Stability against breakup of charges (+4, −2, −3, +1) of masses (3, 2, 1.5, 1)

Four point charges move in continuous three-dimensional space, with H = Σ pᵢ²/2mᵢ + Σᵢ<ⱼ qᵢqⱼ/rᵢⱼ and ħ = 1. Particles 1 to 4 have charges +4, −2, −3, +1 and masses 3, 2, 1.5, 1. E is the bottom of the spectrum, at zero total momentum. Labels such as 12 name groups of particles. Is there a bound state, and by how much?

All bounds are rounded outwards (lower ones down, upper ones up). Percentages come from the printed numbers and, except the first trial function's, are rounded down.

By the HVZ theorem the continuum starts at the lowest breakup into two fragments. A trial energy proves binding only against lower bounds on those. A fragment with no attraction counts as 0, and a pair with attraction −g/r and ν = 1/mᵢ + 1/mⱼ has −g²/(2ν). Triples are bounded below by a verified local energy (Barta) or by their pairs. Upper bounds come from Gaussians or from their own breakups. Rounded outwards:
12: g = 8, ν = 5/6, energy −38.4
13: g = 12, ν = 1, energy −72
24: g = 2, ν = 1.5, energy [−1.334, −1.333]
34: g = 3, ν = 5/3, energy −2.7
123: [−77.704, −77.534], at least 7.6% below its pair 13
124: [−38.446, −38.400], not shown to be below its pair 12
134: [−72.102, −72.000], not shown to be below its pair 13
234: [−2.705, −2.700], not shown to be below its pair 34

The breakups are:
fragments | their charges | energy
123 + 4 | −1, +1 | [−77.704, −77.534]
13 + 24 | +1, −1 | [−73.334, −73.333]
134 + 2 | +2, −2 | [−72.102, −72.000]
12 + 34 | +2, −2 | −41.1
124 + 3 | +3, −3 | [−38.446, −38.400]
234 + 1 | −4, +4 | [−2.705, −2.700]
14 + 23 | +5, −5 | 0
The lowest is 123 + 4. If the lowest breakup has oppositely charged fragments, their 1/r tail binds them. Here every breakup is of that type. So the system is bound whatever a trial function gives.

A first trial function is exp(−Σ aᵢⱼrᵢⱼ²), with a₁₂ = 2.6, a₁₃ = 40, a₂₄ = 0.12, a₃₄ = 0.076 and the rest zero. Its kinetic energy is (3/2)Σaν ≈ (3/2)(2.6 × 5/6 + 40 × 1 + 0.12 × 1.5 + 0.076 × 5/3) ≈ 63.7. Each ⟨1/r⟩ is √(8/(πΩ)), where Ω is the pair's resistance in a network of conductances aᵢⱼ: Ω₁₂ = 0.3779, Ω₁₃ = 0.02497, Ω₁₄ = 5.248, Ω₂₃ = 0.4020, Ω₂₄ = 5.162, Ω₃₄ = 5.253. The potential energy is −8 × 2.596 − 12 × 10.10 + 4 × 0.6966 + 6 × 2.517 − 2 × 0.7024 − 3 × 0.6963 ≈ −127.6. The total, about −63.9, is 18% short of −77.704.

Sums of such Gaussians, with every aᵢⱼ locally optimized as a random search adds terms, under a growing cap on their widths, give in ball arithmetic the upper bounds U. Margins are relative, and rounded down.
Gaussians | U | margin below −77.704 | below −77.534 (no proof) | seconds
1 | −64.0 | −17.7% | −17.5% | 0.02
3 | −74.5 | −4.13% | −3.92% | 0.08
8 | −77.3 | −0.520% | −0.302% | 0.3
20 | −77.857 | 0.196% | 0.416% | 0.9
60 | −77.953 | 0.320% | 0.540% | 2.4
200 | −77.965 | 0.335% | 0.555% | 10

U first passes −77.704 with 20 Gaussians. The system is bound, by at least 0.261. A separate splitting of H into triples gives E ≥ −78.79, so the binding energy is at most 1.26.

In the last trial state (⟨1/r⟩ is rounded so as to raise the energy, and ⟨r⟩ is uncertified):
pairs | qᵢqⱼ | ⟨1/r⟩ | ⟨r⟩ | ⟨r⟩ of the pair alone
12 | −8 | 5.5618 | 0.302 | 0.156
13 | −12 | 11.290 | 0.136 | 0.125
14 | +4 | 0.82556 | 1.76 | –
23 | +6 | 4.1533 | 0.337 | –
24 | −2 | 0.84688 | 1.76 | 1.13
34 | −3 | 0.82777 | 1.76 | 0.833